Bottom of the lowest band, from local energies, in a base-centred orthorhombic lattice with space group Aem2

A particle in the infinite continuum has H = −∇² + V, where

V = −4 C₁ + 3 C₂ + 3 C₃
C₁ = cos x
C₂ = sin x sin y sin z
C₃ = sin 2x sin y cos z

The coordinates are the phases bᵢ·r of the conventional cell's reciprocal basis, so ∇² = ∂x² + 1.5∂y² + 2∂z², with energies in units of ħ²b₁²/2m. Reciprocal vectors G = (h, j, l) have integer entries with j + l even, and |G|² = h² + 1.5j² + 2l². Bound the least energy E₀, which is measured from V's mean.

Bounds are rounded outwards (lower ones down, upper ones up). Percentages come from the printed numbers.

Term by term V ≥ −(4×1 + 3×1 + 3×1) = −10, and subdividing the cell proves V ≥ v = −6.6. To improve on E₀ ≥ −6.6, write H = (∇ + ∇S)†·(∇ + ∇S) + ε, with S real and periodic. Here ε = V + ∇²S − |∇S|² is the local energy of exp(−S). The first term is nonnegative and annihilates exp(−S), so min ε ≤ E₀ ≤ max ε (Barta).

Build S from C₁, C₂ and C₃. Each symmetrized wave C below has −∇²C = tC, so its coefficient in ∇Cᵢ·∇Cⱼ is that in CᵢCⱼ times (tᵢ + tⱼ − t)/2.

wave | t | size at most
C₁ | 1 | 1
C₂ | 4.5 | 1
C₃ | 7.5 | 1
C₄ = cos 2x | 4 | 1
C₅ = sin x sin y cos z | 4.5 | 1
C₆ = cos 2y | 6 | 1
C₇ = sin 2x sin y sin z | 7.5 | 1
C₈ = cos 2z | 8 | 1
C₉ = cos x sin 2z | 9 | 1
C₁₀ = cos 2x cos 2y | 10 | 1
C₁₁ = cos 2x cos 2z | 12 | 1
C₁₂ = sin 3x sin y cos z | 12.5 | 1
C₁₃ = cos 2y cos 2z | 14 | 1
C₁₄ = cos x cos 2y sin 2z | 15 | 1
C₁₅ = cos 4x | 16 | 1
C₁₆ = cos 3x sin 2z | 17 | 1
C₁₇ = cos 2x cos 2y cos 2z | 18 | 1
C₁₈ = cos 4x cos 2y | 22 | 1
C₁₉ = cos 3x cos 2y sin 2z | 23 | 1
C₂₀ = cos 4x cos 2z | 24 | 1
C₂₁ = cos 4x cos 2y cos 2z | 30 | 1

C₁² = 1/2 + (1/2) C₄, so |∇C₁|² = 1/2 − (1/2) C₄
C₁C₂ = (1/2) C₇, so ∇C₁·∇C₂ = −(1/2) C₇
C₁C₃ = (1/2) C₅ + (1/2) C₁₂, so ∇C₁·∇C₃ = C₅ − C₁₂
C₂² = 1/8 − (1/8) C₄ − (1/8) C₆ − (1/8) C₈ + (1/8) C₁₀ + (1/8) C₁₁ + (1/8) C₁₃ − (1/8) C₁₇, so |∇C₂|² = 9/16 − (5/16) C₄ − (3/16) C₆ − (1/16) C₈ − (1/16) C₁₀ − (3/16) C₁₁ − (5/16) C₁₃ + (9/16) C₁₇
C₂C₃ = (1/8) C₉ − (1/8) C₁₄ − (1/8) C₁₆ + (1/8) C₁₉, so ∇C₂·∇C₃ = (3/16) C₉ + (3/16) C₁₄ + (5/16) C₁₆ − (11/16) C₁₉
C₃² = 1/8 − (1/8) C₆ + (1/8) C₈ − (1/8) C₁₃ − (1/8) C₁₅ + (1/8) C₁₈ − (1/8) C₂₀ + (1/8) C₂₁, so |∇C₃|² = 15/16 − (9/16) C₆ + (7/16) C₈ − (1/16) C₁₃ + (1/16) C₁₅ − (7/16) C₁₈ + (9/16) C₂₀ − (15/16) C₂₁

For S = s₁C₁ + s₂C₂ + s₃C₃, ε has mean −0.5 s₁² − 0.5625 s₂² − 0.9375 s₃², and its terms include C₁ times −4 − s₁, C₂ times 3 − 4.5 s₂ and C₃ times 3 − 7.5 s₃.

The coefficients −4, 2/3 and 0.4 would make ∇²S cancel V. Tuned for a term-by-term estimate, S = 0.66 C₂ + 0.4 C₃ gives
ε = −0.395025 − 4 C₁ + 0.03 C₂ + 0.136125 C₄ + 0.171675 C₆ − 0.042775 C₈ − 0.099 C₉ + 0.027225 C₁₀ + 0.081675 C₁₁ + 0.146125 C₁₃ − 0.099 C₁₄ − 0.01 C₁₅ − 0.165 C₁₆ − 0.245025 C₁₇ + 0.07 C₁₈ + 0.363 C₁₉ − 0.09 C₂₀ + 0.15 C₂₁.
The waves add up to at most 5.927 in size, so E₀ ≥ −6.33.

Tuned for the true minimum, S = −0.92 C₁ + 0.36 C₂ + 0.32 C₃ gives
ε = −0.5921 − 3.08 C₁ + 1.38 C₂ + 0.6 C₃ + 0.4637 C₄ + 0.5888 C₅ + 0.0819 C₆ − 0.3312 C₇ − 0.0367 C₈ − 0.0432 C₉ + 0.0081 C₁₀ + 0.0243 C₁₁ − 0.5888 C₁₂ + 0.0469 C₁₃ − 0.0432 C₁₄ − 0.0064 C₁₅ − 0.072 C₁₆ − 0.0729 C₁₇ + 0.0448 C₁₈ + 0.1584 C₁₉ − 0.0576 C₂₀ + 0.096 C₂₁.
At (0, π/2, 0), ε ≈ −3.49, and subdivision proves −3.64 ≤ ε ≤ 3.6 everywhere.

Since min ε is concave in S, it can be maximized numerically, and then proved by subdivision. The listed waves join S in order of their terms' sizes in the last ε above. The shortfall is measured from the upper end of −2.9066 ≤ E₀ ≤ −2.9065, which Ritz's method and a Schur complement give in 518 fully symmetric functions (the ground state is positive, so it has that symmetry).

waves in S | rounded coefficients of C₁, C₂, C₃ | E₀ ≥ | relative shortfall | time
C₁, C₂ and C₃ | −0.93, 0.37, 0.32 | −3.64 | 25% | 0.1 s
+ C₅, C₁₂ | −1.3, 0.44, 0.32 | −3.36 | 16% | 0.3 s
+ C₄, C₇, C₁₉ | −1.4, 0.49, 0.25 | −3.19 | 9.8% | 1.1 s
+ C₆, C₁₆, C₁₇, C₂₀, C₂₁ | −1.6, 0.49, 0.26 | −3.07 | 5.6% | 0.6 s
+ C₈, C₉, C₁₀, C₁₁, C₁₃, C₁₄, C₁₅, C₁₈ | −1.6, 0.50, 0.25 | −2.999 | 3.2% | 0.8 s
+ 21 more from the previous row's ε | −1.8, 0.50, 0.27 | −2.945 | 1.3% | 2.0 s

The dual of the first row minimizes the energy over densities subject only to the uncertainty relation ⟨−∇²⟩ ≥ (1/4) ⟨C₁⟩²/⟨1/2 − (1/2) C₄⟩ and those for other mixtures of C₁, C₂ and C₃. These means are uncertified:

mean of | relaxed density | ground state
C₁ | 0.77 | 0.80
C₂ | −0.14 | −0.07
C₃ | −0.33 | −0.10
−∇² | 0.88 | 0.82

Second-order perturbation theory gives −4²×(1/2)/1 − 3²×(1/8)/4.5 − 3²×(1/8)/7.5 ≈ −8.400, which is provably too low, by about 189% of |E₀|.